Bounds without integrals for a linear rotor in an axial field

(a) A linear rotor has H = L² + V with V = 4 cos θ + 16 cos²θ, in units of its rotational constant. E₀ is its lowest energy with L_z = 1. Enclose E₀ between the extremes of local energies.
(b) As in (a), with V = 6 cos θ + 16 cos²θ.

Bounds are rounded outwards (lower ones down, upper ones up). Gaps and percentages come from the rounded numbers as printed.

(a) Writing ψ = f(θ) sin θ e^(iϕ) turns H into −∇² + V on f, where ∇²f = f″ + 3f′ cot θ, with weight sin³θ, and V gains the constant 2. With c = cos θ ∈ [−1, 1] and the constant 2 included, V = 16c² + 4c + 2.

The positive function φ = exp(−∫W dθ) has the local energy U = Hφ/φ = V + div W − W², where div W = W′ + 3W cot θ. Barta's inequality gives E₀ ≥ inf U. If φ has finite energy, its energy is an average of U, so E₀ ≤ sup U too.

With W = ac sin θ, U = a²c⁴ + (−a² + 5a + 16)c² + 4c + 2 − a, and inf U is largest near a = −1.66. For W = −2c sin θ,
  div W = 2 − 10c² and W² = 4c² − 4c⁴
  U = 4c⁴ + 2c² + 4c + 4
  U − 11/4 = 4c⁴ + 2c² + 4c + 5/4 = (c + 1/2)²[4(c − 1/2)² + 4] ≥ 0
so E₀ ≥ 11/4 = 2.75.

The same form can make sup U small instead. For W = −4c sin θ,
  div W = 4 − 20c² and W² = 16c² − 16c⁴
  U = 16c⁴ − 20c² + 4c + 6
  19/3 − U = −16c⁴ + 20c² − 4c + 1/3 = (c − 1/10)²[(1 − c)(16c + 96/5) + 8/25] + (259/1875 − 8c/125) ≥ 0
so E₀ ≤ 19/3 < 6.34. Here φ is smooth and bounded.

With W = (bc + a) sin θ, U = b²c⁴ + 2abc³ + (a² − b² + 5b + 16)c² + (−2ab + 4a + 4)c − a² − b + 2, and inf U is largest near a = −0.488 and b = −2.33. For W = (−117c/50 − 49/100) sin θ,
  div W = −117c²/10 − 49c/25 + 117/50 and W² = −13689c⁴/2500 − 5733c³/2500 + 10471c²/2000 + 5733c/2500 + 2401/10000
  U = 13689c⁴/2500 + 5733c³/2500 − 1871c²/2000 − 633c/2500 + 40999/10000
  U − 201/50 = (c − 1/4)²[(13689/2500)(c + 215/468)² + 393/20000] + (1/16)(c + 4/25)² + 3101/640000 ≥ 0
so E₀ ≥ 201/50 = 4.02.

The same form can make sup U small instead. For W = (−10c/3 − 1) sin θ,
  div W = −50c²/3 − 4c + 10/3 and W² = −100c⁴/9 − 20c³/3 + 91c²/9 + 20c/3 + 1
  U = 100c⁴/9 + 20c³/3 − 97c²/9 − 20c/3 + 13/3
  16/3 − U = −100c⁴/9 − 20c³/3 + 97c²/9 + 20c/3 + 1 = (100/9)(c + 3/10)²(c + 1)(1 − c) + 2c²/3 ≥ 0
so E₀ ≤ 16/3 < 5.34. Here φ is smooth and bounded.

So 4.02 ≤ E₀ ≤ 5.34, a gap of 30% of the height above the bottom of the well (4.41). Numerically (uncertified) E₀ ≈ 4.155. On the same scale the lower bounds 2.75 and 4.02 miss it by 32% and 3.1%, and the upper bounds 6.34 and 5.34 by 50% and 27%.

(b) With c = cos θ ∈ [−1, 1] and the constant 2 included, V = 16c² + 6c + 2.

With W = ac sin θ, U = a²c⁴ + (−a² + 5a + 16)c² + 6c + 2 − a, and inf U is largest near a = −1.33. For W = −c sin θ,
  div W = 1 − 5c² and W² = c² − c⁴
  U = c⁴ + 10c² + 6c + 3
  U − 2 = c⁴ + 10c² + 6c + 1 = 9(c + 1/3)² + c⁴ + c² ≥ 0
so E₀ ≥ 2.

The same form can make sup U small instead. For W = −5c sin θ,
  div W = 5 − 25c² and W² = 25c² − 25c⁴
  U = 25c⁴ − 34c² + 6c + 7
  37/5 − U = −25c⁴ + 34c² − 6c + 2/5 = (c − 1/10)²[(1 − c)(25c + 30) + 9/4] + (c + 1/4)² + 3/200 ≥ 0
so E₀ ≤ 37/5 = 7.4. Here φ is smooth and bounded.

With W = (bc + a) sin θ, U = b²c⁴ + 2abc³ + (a² − b² + 5b + 16)c² + (−2ab + 4a + 6)c − a² − b + 2, and inf U is largest near a = −0.728 and b = −2.31. For W = (−7c/3 − 11/15) sin θ,
  div W = −35c²/3 − 44c/15 + 7/3 and W² = −49c⁴/9 − 154c³/45 + 368c²/75 + 154c/45 + 121/225
  U = 49c⁴/9 + 154c³/45 − 43c²/75 − 16c/45 + 854/225
  U − 2336/625 = (c − 1/5)²[(49/9)(c + 18/35)² + 2/225] ≥ 0
so E₀ ≥ 2336/625 > 3.73.

The same form can make sup U small instead. For W = (−18c/5 − 6/5) sin θ,
  div W = −18c² − 24c/5 + 18/5 and W² = −324c⁴/25 − 216c³/25 + 288c²/25 + 216c/25 + 36/25
  U = 324c⁴/25 + 216c³/25 − 338c²/25 − 186c/25 + 104/25
  128/25 − U = (c + 1/4)²[(1 − c)(324c/25 + 378/25) + 1/25] + c²/4 + (1/80 − c/200) ≥ 0
so E₀ ≤ 128/25 = 5.12. Here φ is smooth and bounded.

So 3.73 ≤ E₀ ≤ 5.12, a gap of 32% of the height above the bottom of the well (4.41). Numerically (uncertified) E₀ ≈ 3.852. On the same scale the lower bounds 2.00 and 3.73 miss it by 42% and 2.8%, and the upper bounds 7.40 and 5.12 by 80% and 29%.